The monomer–dimer gas on the dice lattice with two types of bond

The infinite dice lattice has sites A, B and C in each cell (r₁,r₂). With a bare letter meaning cell 0, the bonds of type 1 are the translates of A–B, A–B(−1,0) and A–B(0,−1); those of type 2 are the translates of B–C, B–C(−1,0) and B–C(0,−1). Dimers cover bonds, no two sharing a site, with activity z on type 1 and 2z on type 2, where z = 2. Bound the pressure p = lim (ln Z)/N per site.

Bounds are rounded outwards (lower ones down, upper ones up). Gaps and percentages come from the printed numbers.

By Heilmann–Lieb the matching polynomial's roots are real, with squares x ≤ 4×8 = 32, as a path continues along bonds of total weight at most 8. So p is the mean of g(x) = ½ ln(1 + 2x), whose derivatives alternate in sign. By Godsil, ⟨xᵏ⟩ counts closed walks of length 2k on the tree of self-avoiding paths, each outward step weighted by its activity over z.

From A, the paths of 1, 2, … steps weigh 3, 24, 84, 576, 1776, and the closed walks of 2, 4, … steps 3, 3² + 3×8 = 33, 3³ + 2×3×24 + 3×8² + 84 = 447, then 6729 and 107487.
From B, the paths of 1, 2, … steps weigh 9, 30, 216, 648, 4608, and the closed walks of 2, 4, … steps 9, 9² + 3×2 + 3×2×4 = 111, 9³ + 2×9×30 + 3×2² + 3×2×4² + 216 = 1593, then 24735 and 402489.
From C, the paths of 1, 2, … steps weigh 6, 42, 132, 936, 2832, and the closed walks of 2, 4, … steps 6, 6² + 3×2×7 = 78, 6³ + 2×6×42 + 3×2×7² + 132 = 1146, then 18006 and 295002.
With three rings of 4 bonds per cell, of total weight 12, the mean first departs from that on the tree of all non-reversing paths at k = 4: 16522 − 8×12/3 = 16490.

For k = 0, 1, …, the moments mₖ = ⟨xᵏ⟩ begin 1, 6, 74, 1062, 16490, 268326, 4503382, 77256990. The means of (32 − x)xᵏ begin 26, 118, 1306, 17494, 259354, 4083050.

A Gauss, Radau or Lobatto rule replaces the spectrum by a few weighted nodes with the same moments up to order K, fixing none, one or both ends of x's range as nodes. The others are the roots of a polynomial that is orthogonal under the weight which vanishes at those ends. The rule integrates a Hermite interpolant of g, whose remainder has one sign, so rules with a node at 0 give lower bounds and the others upper bounds.
K = 1: Lobatto gives (13/16) g(0) + (3/16) g(32), so p ≥ 0.391.
   Gauss gives g(6), so p ≤ 1.283.
K = 2: Radau gives (19/37) g(0) + (18/37) g(37/3), so p ≥ 0.789.
   Radau gives (338/357) g(59/13) + (19/357) g(32) ≈ 1.094 + 0.111, so p ≤ 1.205.
K = 3: Lobatto gives (313/653) g(0) + 0.5093 g(653/59) + (14/1235) g(32) ≈ 0 + 0.8000 + 0.0237, so p ≥ 0.823.
   Gauss, from the roots of 19x² − 309x + 448, gives 0.6634 g(1.609) + 0.3366 g(14.65) ≈ 0.4774 + 0.5741, so p ≤ 1.052.
K = 4: Radau, from the roots of 7x² − 159x + 722, gives (143/361) g(0) + 0.38636 g(6.2737) + 0.2175 g(16.44) ≈ 0 + 0.503 + 0.383, so p ≥ 0.886.
   Radau, from the roots of 313x² − 4699x + 5604, gives 0.6263 g(1.306) + 0.37046 g(13.71) + 0.0032547 g(32) ≈ 0.402 + 0.620 + 0.007, so p ≤ 1.029.
K = 5: Lobatto, from the roots of 1868x² − 40399x + 170189, gives 0.38513 g(0) + 0.37224 g(5.732) + 0.24202 g(15.90) + 0.00060993 g(32) ≈ 0 + 0.470 + 0.422 + 0.001, so p ≥ 0.893.
   Gauss, from the roots of 572x³ − 14955x² + 90913x − 46272, gives 0.4985 g(0.5593) + 0.33043 g(8.4305) + 0.1711 g(17.16) ≈ 0.1871 + 0.4763 + 0.3049, so p ≤ 0.969.
K = 6: Radau, from the roots of 5784x³ − 191405x² + 1832001x − 4612354, gives 0.35594 g(0) + 0.28423 g(3.960) + 0.23574 g(11.28) + 0.12409 g(17.85) ≈ 0 + 0.3110 + 0.3724 + 0.2235, so p ≥ 0.906.
   Radau, from the roots of 314616x³ − 7866329x² + 44610011x − 19017228, gives 0.4789 g(0.4635) + 0.3294 g(7.783) + 0.1915 g(16.76) + 0.0001793 g(32) ≈ 0.157 + 0.462 + 0.339 + 0.0004, so p ≤ 0.959.

Gaps are relative to the last row's midpoint, p ≈ 0.914, and some odd K are skipped.
K | p ≥ | p ≤ | gap/p
6 | 0.906 | 0.959 | 5.8%
7 | 0.908 | 0.933 | 2.7%
8 | 0.911 | 0.930 | 2.1%
10 | 0.9129 | 0.9183 | 0.59%
12 | 0.9132 | 0.9148 | 0.18%
These rules and 12 exact moments took 0.2 s. The Mayer series begins 6 − 74 + 1416 − 32980 ≈ −31632, with growing terms. At K = 8, knowing only x ≤ 64 gives p ≤ 0.931, and having no ceiling p ≤ 0.933, which multiply the gap by 1.1 and 1.2.

The covered share of the sites is ρ = ⟨zx/(1 + zx)⟩. Its derivatives in x alternate too, and the rules without the top node are Padé approximants. These are the first few.
ρ ≤ 6z/(1 + 6z) ≤ 0.9231
ρ ≥ 18z/(3 + 37z) ≥ 0.4675
ρ ≤ (114z + 448z²)/(19 + 309z + 448z²) ≤ 0.8317
ρ ≥ (42z + 436z²)/(7 + 159z + 722z²) ≥ 0.5689
ρ ≤ (3432z + 47402z² + 46272z³)/(572 + 14955z + 90913z² + 46272z³) ≤ 0.7414
K = 12 gives 0.6113 ≤ ρ ≤ 0.6179. The Bethe approximation, which ignores rings, gives p ≈ 0.9122, and that lies 0.11% of p below the lower bound.